The order of levels in a quadratic-plus-quartic potential in three dimensions

(a) A particle in three dimensions has H = −∇² + V with V = r⁴/4 − r²/4 (ħ²/2m = 1). Let E(n, ℓ) be the level with n radial nodes and angular momentum ℓ ≥ 0. Place E(1, 0) among the nodeless levels E(0, ℓ).
(b) As in (a), with V = r⁴/4 − r²/2.
(c) As in (a), with V = r⁴/4 − r².

Bounds are rounded outwards (lower ones down, upper ones up). Percentages come from the rounded numbers as printed.

(a) Sector ℓ = 0. Here ∇²ψ = ψ″ + 2ψ′/r, with weight r². The harmonic potential V₀ = r² has levels eₙ = 4n + 3. Since
  V − V₀ + 25/16 = r⁴/4 − 5r²/4 + 25/16 = (1/4)(r² − 5/2)² ≥ 0
min–max gives E(1, 0) ≥ 7 − 25/16 = 87/16.

Take φ = e^(−2r²/3) and the orthogonal χ = (r² − 9/8)φ. Matrix elements are taken as (g, Hh) = ∫(g′h′ + Vgh). Averaging over the normalized φ², ⟨rⁿ⁺²⟩/⟨rⁿ⟩ = 3(n + 3)/8, so ⟨r²⟩ = 9/8, ⟨r⁴⟩ = 135/64, ⟨r⁶⟩ = 2835/512 and ⟨r⁸⟩ = 76545/4096. Then
  (φ, Hφ) = ⟨r⁴/4 + 55r²/36⟩ = 135/256 + 55/32 = 575/256
  (φ, Hχ) = ⟨r⁶/4 + 359r⁴/288 − 421r²/96⟩ = 2835/2048 + 5385/2048 − 1263/256 = −471/512
  (χ, Hχ) = ⟨r⁸/4 + 139r⁶/144 − 6493r⁴/768 + 3055r²/256⟩ = 76545/16384 + 43785/8192 − 292185/16384 + 27495/2048 = 45945/8192
  ‖χ‖² = ⟨r⁴ − 9r²/4 + 81/64⟩ = 135/64 − 81/32 + 81/64 = 27/32
The Ritz values solve (E − 575/256)(E − 5105/768) = 24649/24576, so E(0, 0) ≤ 3415/768 − √((845/384)² + 24649/24576) < 2.03 and E(1, 0) ≤ 3415/768 + √((845/384)² + 24649/24576) < 6.87.

Sector ℓ = 1, where ψ = rf(r) times a harmonic and the weight is r⁴. The state f = e^(−ar²/2) has ⟨rⁿ⁺²⟩/⟨rⁿ⟩ = (n + 5)/(2a), and kinetic energy 5a/2. So ⟨H⟩ = 5a/2 + 35/(16a²) − 5/(8a), which has a minimum near a = 1.14, and a = 5/4 gives E(0, 1) ≤ 25/8 + 7/5 − 1/2 = 161/40 < 4.03.

Sector ℓ = 3, where ψ = r³f(r) times a harmonic and the weight is r⁸. Here H ≥ inf U with U = V + div W − W² and div W = W′ + 8W/r. For W = 4r/3,
  div W = 12 and W² = 16r²/9
  U = r⁴/4 − 73r²/36 + 12
  U − 63/8 = r⁴/4 − 73r²/36 + 33/8 = (1/4)(r² − 73/18)² + 17/1296 ≥ 0
so E(0, 3) ≥ 63/8 > 7.87.

So E(0, 1) < E(1, 0) < E(0, 3), with 5.43 ≤ E(1, 0) ≤ 6.87, a width of 31% of its numerical height above E(0, 0). These bounds don't place E(0, 2). Numerically (uncertified), E(1, 0) ≈ 6.706, E(0, 0) ≈ 2.021, E(0, 1) ≈ 3.932, E(0, 2) ≈ 6.134 and E(0, 3) ≈ 8.569.

(b) Sector ℓ = 0. Here ∇²ψ = ψ″ + 2ψ′/r, with weight r². The harmonic potential V₀ = r² has levels eₙ = 4n + 3. Since
  V − V₀ + 9/4 = r⁴/4 − 3r²/2 + 9/4 = (1/4)(r² − 3)² ≥ 0
min–max gives E(1, 0) ≥ 7 − 9/4 = 19/4.

Take φ = e^(−5r²/8) and the orthogonal χ = (r² − 6/5)φ. Averaging over the normalized φ², ⟨rⁿ⁺²⟩/⟨rⁿ⟩ = 2(n + 3)/5, so ⟨r²⟩ = 6/5, ⟨r⁴⟩ = 12/5, ⟨r⁶⟩ = 168/25 and ⟨r⁸⟩ = 3024/125. Then
  (φ, Hφ) = ⟨r⁴/4 + 17r²/16⟩ = 3/5 + 51/40 = 15/8
  (φ, Hχ) = ⟨r⁶/4 + 61r⁴/80 − 151r²/40⟩ = 42/25 + 183/100 − 453/100 = −51/50
  (χ, Hχ) = ⟨r⁸/4 + 37r⁶/80 − 719r⁴/100 + 1153r²/100⟩ = 756/125 + 777/250 − 2157/125 + 3459/250 = 717/125
  ‖χ‖² = ⟨r⁴ − 12r²/5 + 36/25⟩ = 12/5 − 72/25 + 36/25 = 24/25
The Ritz values solve (E − 15/8)(E − 239/40) = 867/800, so E(0, 0) ≤ 157/40 − √((41/20)² + 867/800) < 1.63 and E(1, 0) ≤ 157/40 + √((41/20)² + 867/800) < 6.23.

Sector ℓ = 1, where ψ = rf(r) times a harmonic and the weight is r⁴. The state f = e^(−ar²/2) has ⟨rⁿ⁺²⟩/⟨rⁿ⟩ = (n + 5)/(2a), and kinetic energy 5a/2. So ⟨H⟩ = 5a/2 + 35/(16a²) − 5/(4a), which has a minimum near a = 1.07, and a = 1 gives E(0, 1) ≤ 5/2 + 35/16 − 5/4 = 55/16 < 3.44.

Sector ℓ = 3, where ψ = r³f(r) times a harmonic and the weight is r⁸. Here H ≥ inf U with U = V + div W − W² and div W = W′ + 8W/r. For W = r,
  div W = 9 and W² = r²
  U = r⁴/4 − 3r²/2 + 9
  U − 27/4 = r⁴/4 − 3r²/2 + 9/4 = (1/4)(r² − 3)² ≥ 0
so E(0, 3) ≥ 27/4 = 6.75.

So E(0, 1) < E(1, 0) < E(0, 3), with 4.75 ≤ E(1, 0) ≤ 6.23, a width of 33% of its numerical height above E(0, 0). These bounds don't place E(0, 2). Numerically (uncertified), E(1, 0) ≈ 6.051, E(0, 0) ≈ 1.613, E(0, 1) ≈ 3.347, E(0, 2) ≈ 5.398 and E(0, 3) ≈ 7.696.

(c) Sector ℓ = 0. Here ∇²ψ = ψ″ + 2ψ′/r, with weight r². The harmonic potential V₀ = r² has levels eₙ = 4n + 3. Since
  V − V₀ + 4 = r⁴/4 − 2r² + 4 = (1/4)(r² − 4)² ≥ 0
min–max gives E(1, 0) ≥ 7 − 4 = 3.

Take φ = e^(−r²/2) and the orthogonal χ = (r² − 3/2)φ. Averaging over the normalized φ², ⟨rⁿ⁺²⟩/⟨rⁿ⟩ = (n + 3)/2, so ⟨r²⟩ = 3/2, ⟨r⁴⟩ = 15/4, ⟨r⁶⟩ = 105/8 and ⟨r⁸⟩ = 945/16. Then
  (φ, Hφ) = ⟨r⁴/4⟩ = 15/16
  (φ, Hχ) = ⟨r⁶/4 − 3r⁴/8 − 2r²⟩ = 105/32 − 45/32 − 3 = −9/8
  (χ, Hχ) = ⟨r⁸/4 − 3r⁶/4 − 55r⁴/16 + 10r²⟩ = 945/64 − 315/32 − 825/64 + 15 = 225/32
  ‖χ‖² = ⟨r⁴ − 3r² + 9/4⟩ = 15/4 − 9/2 + 9/4 = 3/2
The Ritz values solve (E − 15/16)(E − 75/16) = 27/32, so E(0, 0) ≤ 45/16 − √((15/8)² + 27/32) = 45/16 − 3√31/8 < 0.725 and E(1, 0) ≤ 45/16 + √((15/8)² + 27/32) = 45/16 + 3√31/8 < 4.901.

Sector ℓ = 1, where ψ = rf(r) times a harmonic and the weight is r⁴. The state f = e^(−ar²/2) has ⟨rⁿ⁺²⟩/⟨rⁿ⟩ = (n + 5)/(2a), and kinetic energy 5a/2. So ⟨H⟩ = 5a/2 + 35/(16a²) − 5/(2a), which has a minimum near a = 0.934, and a = 1 gives E(0, 1) ≤ 5/2 + 35/16 − 5/2 = 35/16 < 2.188.

Sector ℓ = 3, where ψ = r³f(r) times a harmonic and the weight is r⁸. Here H ≥ inf U with U = V + div W − W² and div W = W′ + 8W/r. For W = r,
  div W = 9 and W² = r²
  U = r⁴/4 − 2r² + 9
  U − 5 = r⁴/4 − 2r² + 4 = (1/4)(r² − 4)² ≥ 0
so E(0, 3) ≥ 5.

So E(0, 1) < E(1, 0) < E(0, 3), with 3.000 ≤ E(1, 0) ≤ 4.901, a width of 47% of its numerical height above E(0, 0). These bounds don't place E(0, 2). Numerically (uncertified), E(1, 0) ≈ 4.6654, E(0, 0) ≈ 0.6614, E(0, 1) ≈ 2.0406, E(0, 2) ≈ 3.7878 and E(0, 3) ≈ 5.8140.